Density-matrix conditions for an open sawtooth chain of 5 triangles in the extended Hubbard model

The 11 sites have one orbital each, and the 15 bonds are 1–2–3–4–5–6, 1–7, 2–7, 2–8, 3–8, 3–9, 4–9, 4–10, 5–10, 5–11 and 6–11. The Hamiltonian is H = −t Σ hᵢⱼ + U Σ nᵢ↑nᵢ↓ + V Σ (nᵢ − 1)(nⱼ − 1), where hᵢⱼ = Σσ (c†ᵢσ cⱼσ + h.c.) hops along a bond. Here t = 1, U = 2 and V = 0.5 on the bonds, so energies are in units of t.

We bound E₀, the lowest energy of this finite lattice model with six electrons and any spin, by minimizing ⟨H⟩ under conditions that every two-electron density matrix obeys. The dual solutions are verified in interval arithmetic.

Bounds are rounded outwards (lower ones down, upper ones up). Gaps and percentages come from the printed numbers, and those marked ≤ are rounded up.

The one-electron levels are −3.027, −2.446, −1.631, −0.797, −0.201, 1 (twice), 1.265, 1.370, 1.594 and 1.872, so six free electrons close a shell below a gap of 0.834. The best determinant found gives E₀ ≤ −12.1771 and a Lanczos vector of spin 0 over 27,225 determinants gives E₀ ≤ −12.3727, a correlation energy of 0.1956.

Averaged over spin rotations and the eight permutations of the sites that preserve H, the one- and two-electron density matrices have 1046 distinct entries, which fix ⟨H⟩ and are tied by ⟨Σnᵢ⟩ = 6 and ⟨c†c(Σnᵢ − 6)⟩ = 0. Condition D asks for ⟨A†A⟩ ≥ 0 for every combination A of products cc, which gives blocks of 66 singlet and 55 triplet pairs. Alone, it lets all 15 electron pairs take the ground state of two electrons with the one-body terms divided by 5, after the products of charges are expanded. That energy is at least −1.7187 for a singlet and −1.7067 for a triplet, so E₀ ≥ 7.5 + 15×(−1.7187) = −18.2805. This puts 4.30 electrons in one orbital.

Q does the same for c†c†, and G for c†c less a constant, with 121 charge and 121 spin operators. T1 and T2 ask for ⟨A†A + AA†⟩ ≥ 0 with A made of ccc or of c†cc, in which three-electron terms cancel. Here their terms lie on at most two sites or on one of the 21 connected triples. Symmetry splits the blocks further.

conditions | largest block | seconds | E₀ ≥ | gap/correlation energy
DQ | 27 | 1.2 | −12.710 | 172%
DG | 43 | 2.6 | −12.4027 | 15%
DQG | 43 | 3.0 | −12.3972 | 13%
DQG + T1 | 54 | 3.1 | −12.3965 | 12%
DQG + T2 terms within a bond | 43 | 2.1 | −12.3972 | 13%
DQG + T2 terms on any two sites | 119 | 4.1 | −12.3942 | 11%
DQG + T1 + T2 | 167 | 9.0 | −12.3848 | 6.2%

The optima found violate the missing conditions by these lowest eigenvalues, for A with a unit vector of coefficients over distinct products of spin orbitals.

optimum | Q (singlet, triplet) | G (charge, spin) | T1 (spin ½, 3/2) | T2 (spin ½, 3/2)
D | −1.9, −1.9 | −5.0, −8.6 | −1.6, −0.98 | −5.0, −5.0
DQ | imposed | −0.12, −0.044 | −0.018, ≥ 0 | −0.083, −0.052
DG | −0.013, ≥ 0 | imposed | −0.0042, ≥ 0 | −0.0035, −0.0012
DQG | imposed | imposed | −0.00046, ≥ 0 | −0.0013, −0.0010
DQG + T1 | imposed | imposed | imposed | −0.0013, −0.0010

Taking one block out of DQG lowers its unrounded bound by 0.123 for G's charge block, 0.069 for G's spin block, 0.056 for D's singlets, 0.009 for D's triplets and 0.005 for Q's singlets, and by under 0.001 for Q's triplets. Some of the uncertified optimal moments compare with the symmetry-averaged trial state's as follows.

moment | DQ | DQG | all five | trial state
⟨n₁⟩ | 0.491 | 0.487 | 0.488 | 0.489
⟨n₂⟩ | 0.799 | 0.809 | 0.809 | 0.810
⟨n₃⟩ | 0.718 | 0.719 | 0.719 | 0.719
⟨n₈⟩ | 0.282 | 0.278 | 0.277 | 0.274
⟨n₉⟩ | 0.440 | 0.439 | 0.438 | 0.439
⟨n₁↑n₁↓⟩ | 0.021 | 0.037 | 0.038 | 0.039
⟨n₂↑n₂↓⟩ | 0.096 | 0.136 | 0.138 | 0.139
⟨n₃↑n₃↓⟩ | 0.076 | 0.101 | 0.104 | 0.105
⟨n₈↑n₈↓⟩ | 0.004 | 0.010 | 0.011 | 0.012
⟨n₉↑n₉↓⟩ | 0.018 | 0.029 | 0.030 | 0.031
⟨h₁₂⟩ | 1.114 | 1.128 | 1.130 | 1.134
⟨h₁₇⟩ | 0.971 | 0.965 | 0.966 | 0.968
⟨h₂₃⟩ | 0.689 | 0.702 | 0.701 | 0.697
⟨h₂₈⟩ | 0.804 | 0.810 | 0.809 | 0.808
⟨h₃₄⟩ | 1.046 | 1.059 | 1.063 | 1.068
⟨S₁·S₂⟩ | −0.185 | −0.146 | −0.145 | −0.145
⟨S₁·S₇⟩ | −0.105 | −0.089 | −0.090 | −0.090
⟨S₂·S₃⟩ | −0.081 | −0.059 | −0.058 | −0.056
⟨S₂·S₈⟩ | −0.079 | −0.068 | −0.066 | −0.065
natural occupation 2 | 1.968 | 1.981 | 1.982 | 1.981
natural occupation 3 | 1.943 | 1.952 | 1.956 | 1.964
natural occupation 4 | 0.038 | 0.032 | 0.031 | 0.027
natural occupation 5 | 0.026 | 0.015 | 0.015 | 0.014

As the electron number N varies, the first three rungs give these lower bounds.

N | best determinant | trial spin | E₀ ≤ | DQ | DG | DQG | last gap/correlation energy
2 | −1.45375 | 0 | −1.55793 | −1.55795 | −1.55794 | −1.55794 | ≤0.01%
3 | −5.053 | 1/2 | −5.133 | −5.209 | −5.159 | −5.146 | 16%
4 | −8.1936 | 0 | −8.3278 | −8.468 | −8.3374 | −8.3341 | 4.7%
5 | −10.370 | 1/2 | −10.501 | −10.759 | −10.551 | −10.537 | 27%
6 | −12.1771 | 0 | −12.3727 | −12.710 | −12.4027 | −12.3972 | 13%
7 | −13.014 | 1/2 | −13.233 | −13.767 | −13.316 | −13.304 | 32%
8 | −13.492 | 0 | −13.807 | −14.432 | −13.888 | −13.875 | 22%